Sums of squares for the Kitaev–Heisenberg chain

Each cell n ∈ ℤ has two spins ½, with Pauli matrices (Xₙ, Yₙ, Zₙ) and (X′ₙ, Y′ₙ, Z′ₙ), and

H = Σₙ [1.25 (XₙX′ₙ + Y′ₙYₙ₊₁) + 0.25 (YₙY′ₙ + ZₙZ′ₙ + X′ₙXₙ₊₁ + Z′ₙZₙ₊₁)].

Bound the ground-state energy per cell, e, by writing H as a constant plus squares.

Bounds are rounded outwards (lower ones down, upper ones up). Gaps come from the printed numbers.

Term by term, e ≥ −3.5. Anticommuting terms do better: (0.25Z₁Z′₁ + 0.25X′₁X₂)² = 0.125, (0.25Y₁Y′₁ + 0.25Z′₁Z₂)² = 0.125 and (1.25X₁X′₁ + 1.25Y′₁Y₂)² = 3.125, so e ≥ −√0.125 − √0.125 − √3.125 ≥ −2.475.

A square A†A has a nonnegative mean, and a Pauli string's lies in [−1, 1]. Write ≃ for equality once summed over translates.
A = 11 + 9X₁X′₁ − Y₁Y′₁ + 2X′₁X₂ + 7Y′₁Y₂ + 3X₁X₂ has A†A = 265 + 210X₁X′₁ − 22Y₁Y′₁ + 18Z₁Z′₁ + 98X′₁X₂ + 154Y′₁Y₂ − 28Z′₁Z₂ + 102X₁X₂ − 14Y₁Y₂.
B = 9 + 9X₁X′₁ − 2Y₁Y′₁ − 4X′₁X₂ + 11Y′₁Y₂ + 2Y₁Y₂ has B†B = 307 + 162X₁X′₁ + 8Y₁Y′₁ + 36Z₁Z′₁ − 72X′₁X₂ + 190Y′₁Y₂ + 88Z′₁Z₂ − 72X₁X₂ − 8Y₁Y₂.
C = 11 − 2X₁X′₁ + 11Y₁Y′₁ + 9X′₁X₂ + 3Y₁Y₂ has C†C = 336 − 44X₁X′₁ + 242Y₁Y′₁ + 44Z₁Z′₁ + 198X′₁X₂ + 66Y′₁Y₂ − 36X₁X₂ + 66Y₁Y₂.
The summand of H is then ≃ 0.00303 A†A + 0.00373 B†B + 0.00112 C†C − 2.32438 + 0.05872 X₁X′₁ + 0.01578 Y₁Y′₁ + 0.0119 Z₁Z′₁ − 0.00014 X′₁X₂ + 0.00076 Y′₁Y₂ + 0.0066 Z′₁Z₂ − 0.00018 X₁X₂ − 0.00166 Y₁Y₂, so e ≥ −2.42012, after subtracting the sizes of the leftover strings.

Matrix-product states of bond dimension χ give e ≤ −2.078 (χ = 2), −2.122 (χ = 4), −2.128 (χ = 8) and −2.129 (χ = 16 to 32). From its unrounded means, the best has ⟨A†A⟩ = 22.3, ⟨B†B⟩ = 39 and ⟨C†C⟩ = 35. With their weights these contribute 0.068 + 0.145 + 0.039 = 0.252 to its excess of about 0.291 over −2.42012, and the leftover strings the rest. The best product state found has −1.500, which puts the correlation energy at about 0.629. Gaps to −2.129 below are fractions of that.

A semidefinite program finds the best squares built from all strings, of limited length, in a window of sites (ordered 1, 1′, 2, …), with leftover terms of H bounded by their size:

most factors | most sites spanned | window | strings | e ≥ | gap | time
1 | 1 | 4 | 13 | −3.5 | 218% | 0.02 s
1 | 1 | 12 | 37 | −3.5 | 218% | 0.02 s
2 | 2 | 4 | 40 | −2.38601 | 41% | 0.02 s
2 | 2 | 10 | 112 | −2.228 | 16% | 0.09 s
2 | 3 | 6 | 100 | −2.251 | 19% | 0.07 s
3 | 3 | 4 | 112 | −2.38601 | 41% | 0.05 s
3 | 3 | 6 | 208 | −2.238 | 17% | 0.2 s
2 | 3 | 10 | 184 | −2.208 | 13% | 0.5 s
3 | 3 | 8 | 304 | −2.190 | 9.7% | 2 s
3 | 4 | 6 | 397 | −2.238 | 17% | 0.8 s
4 | 4 | 6 | 640 | −2.238 | 17% | 3 s

So −2.190 ≤ e ≤ −2.129. The lower bound comes from the row (3, 3, 8), by a separate certificate that is not printed. The row (2, 2, 10) falls from −2.228 to −2.266 when the squares may not use Z′ₙ anywhere, −2.266 without Zₙ, −2.250 without Xₙ, −2.250 without X′ₙ, −2.250 without Yₙ, −2.250 without Y′ₙ, −2.235 without Z′ₙYₙ₊₁ and −2.235 without Y′ₙZₙ₊₁. Other strings, which it uses no more than these, were not tested.

uncertified mean | best row's optimum | trial state
XₙX′ₙ | −0.648 | −0.632
Y′ₙYₙ₊₁ | −0.648 | −0.631
YₙY′ₙ | −0.647 | −0.629
ZₙZ′ₙ | −0.490 | −0.471
X′ₙXₙ₊₁ | −0.648 | −0.631
Z′ₙZₙ₊₁ | −0.491 | −0.472
XₙXₙ₊₁ | 0.367 | 0.346
YₙYₙ₊₁ | 0.367 | 0.344